Stretching zero-point energy of aminoborane

Consider the 5 bonds of aminoborane (SMILES BN), leaving out all other motion: 1 is B–N (1.390 Å, a = 1.84 Å⁻¹); 2 and 3 are N–H (1.014 Å, a = 2.13 Å⁻¹); 4 and 5 are B–H (1.208 Å, a = 1.63 Å⁻¹). With Δrᵢ a bond's extension and aᵢ its Morse parameter, let xᵢ = aᵢΔrᵢ ∈ ℝ, pᵢ = −i∂/∂xᵢ and yᵢ = 1 − exp(−xᵢ). Wilson's kinetic matrix and B3LYP/def2-SVP force constants, rounded and without couplings under 0.4%, give symmetric matrices g and f. In cm⁻¹, H = p·gp + y·fy, with

p·gp = 9.26p₁² + 81.3(p₂² + p₃²) + 48.5(p₄² + p₅²) − 5.2(p₁p₂ + p₁p₃) − 4.5(p₁p₄ + p₁p₅) − 4.3(p₂p₃ + p₄p₅),
y·fy = 52900y₁² + 40800(y₂² + y₃²) + 35000(y₄² + y₅²) + 790(y₁y₂ + y₁y₃) + 1800(y₁y₄ + y₁y₅) + 520y₄y₅.

Bound its lowest eigenvalue E. All claims are about this model, not about experiment.

Bounds, including any figure marked "at least", are rounded outwards (lower ones down, upper ones up); within lower bounds, ε and d·η/2 are rounded up, and the bonds' energies down. The percentages below come from the printed numbers.

Uncoupled, each bond would be a Morse oscillator with energy √(gᵢᵢfᵢᵢ) − gᵢᵢ/4, in all 697.581 + 2·1800.949 + 2·1290.756 = 6880.991. Since |2gᵢⱼpᵢpⱼ| ≤ ε(gᵢᵢpᵢ² + gⱼⱼpⱼ²) for ε = |gᵢⱼ|/√(gᵢᵢgⱼⱼ), and likewise for f, paying for the cross terms leaves the shares (0.596, 0.878, 0.878, 0.848, 0.848) of the gᵢᵢ and (0.94, 0.991, 0.991, 0.971, 0.971) of the fᵢᵢ. So E ≥ 522.48 + 2·1681.02 + 2·1171.97 = 6228.46, and with one quantum in bond 1 the next level is at least 7265.16.

Completing a square with any vector field F(x) gives p·gp ≥ div F − F·g⁻¹F. Take F = N(y − η) for a matrix N with diagonal d, so that div F = Σdᵢ(1 − yᵢ), and put η = f⁻¹d/2. What remains is a quadratic form, and

E ≥ tr N − d·η/2 whenever f − Nᵀg⁻¹N ⪰ 0.

For N = diag(516.5, 1735.2, 1735.2, 1223.8, 1223.8) that matrix has the pivots 22800, 3000, 2010, 2590, 4.30, and E ≥ 6434.5 − 58.98. The choice N = √(gf) makes the matrix vanish. Its trace is half the sum of the harmonic frequencies 1365.9, 2561.0, 2653.0, 3597.3, 3690.4, which before their rounding is at least 6933.789. It has d = (690.93, 1820.34, 1820.34, 1301.09, 1301.09) and η = (0.00558, 0.0223, 0.0223, 0.0183, 0.0183), whose unrounded values give d·η/2 ≤ 66.257.

From above, take the product of exp(−bᵢ(1 − mᵢ)xᵢ + bᵢyᵢ), with b = (75.58, 22.4, 22.4, 26.86, 26.86) and means ⟨y⟩ = m = (0.00566, 0.0223, 0.0223, 0.0183, 0.0183). Its energy is 3407.33 (kinetic) + 3408.00 (variances) + 66.46 (m·fm). Ritz's method multiplies it by polynomials in y. Each distance below is to the best opposite bound, 6867.5917 or 6867.5933, relative to the anharmonic correction 66.257.

method | bound | distance | time
N diagonal | ≥ 6375.52 | 743% | 30 ms
N on bonds that meet (17 entries) | ≥ 6865.3 | 3.5% | 30 ms
N full (25 entries) | ≥ 6867.532 | 0.093% | 6 ms
degree 0 (1 function) | ≤ 6881.8 | 21% | 40 ms
degree 2 (21 functions) | ≤ 6867.87 | 0.42% | 30 ms
degree 4 (126 functions) | ≤ 6867.5972 | 0.0083% | 40 ms
degree 6 (462 functions) | ≤ 6867.5933 | 0.0024% | 50 ms

Temple's inequality, with the variance 0.6294 at degree 6 and the next level's bound 7265.16, gives E ≥ 6867.5917. That beats the full N. So 6867.5917 ≤ E ≤ 6867.5933 for aminoborane, and the uncoupled value is too high by at least 13.

Forcing some entries of N to zero, and maximizing its trace again, shows what the 5 kinds of pair with the largest |NᵢⱼNⱼᵢ| are worth; the loss is the fall in the lower bound. Couplings are relative to the geometric mean of the diagonal, and the correlation of the y's is the Ritz state's.

pairs | bonds | in g | in f | correlation | loss
(1,2) (1,3) | B–N, N–H | −0.095 | 0.009 | −0.047 | 140
(1,4) (1,5) | B–N, B–H | −0.106 | 0.021 | −0.061 | 120
(4,5) | B–H, B–H | −0.044 | 0.007 | −0.026 | 49
(2,3) | N–H, N–H | −0.026 | 0 | −0.013 | 48
(2,4) (3,5) | N–H, B–H | 0 | 0 | −0.0002 | 2.0

For other masses, recalculate the full N, and the Ritz value at degree 6 with b and m adapted to the new g. A deuteron on bond 2 makes g₂₂ = 43.39 and 6384.246 ≤ E ≤ 6384.313. A deuteron on bond 4 makes g₄₄ = 26.3 and 6527.097 ≤ E ≤ 6527.165. In this model deuterium therefore prefers bond 2 (N–H), by at least 140 cm⁻¹.

Gaps and ratios use the printed bounds unless stated. Intermediate decimals and uncertified values are each rounded from full precision. The final lower bound is from Temple's inequality.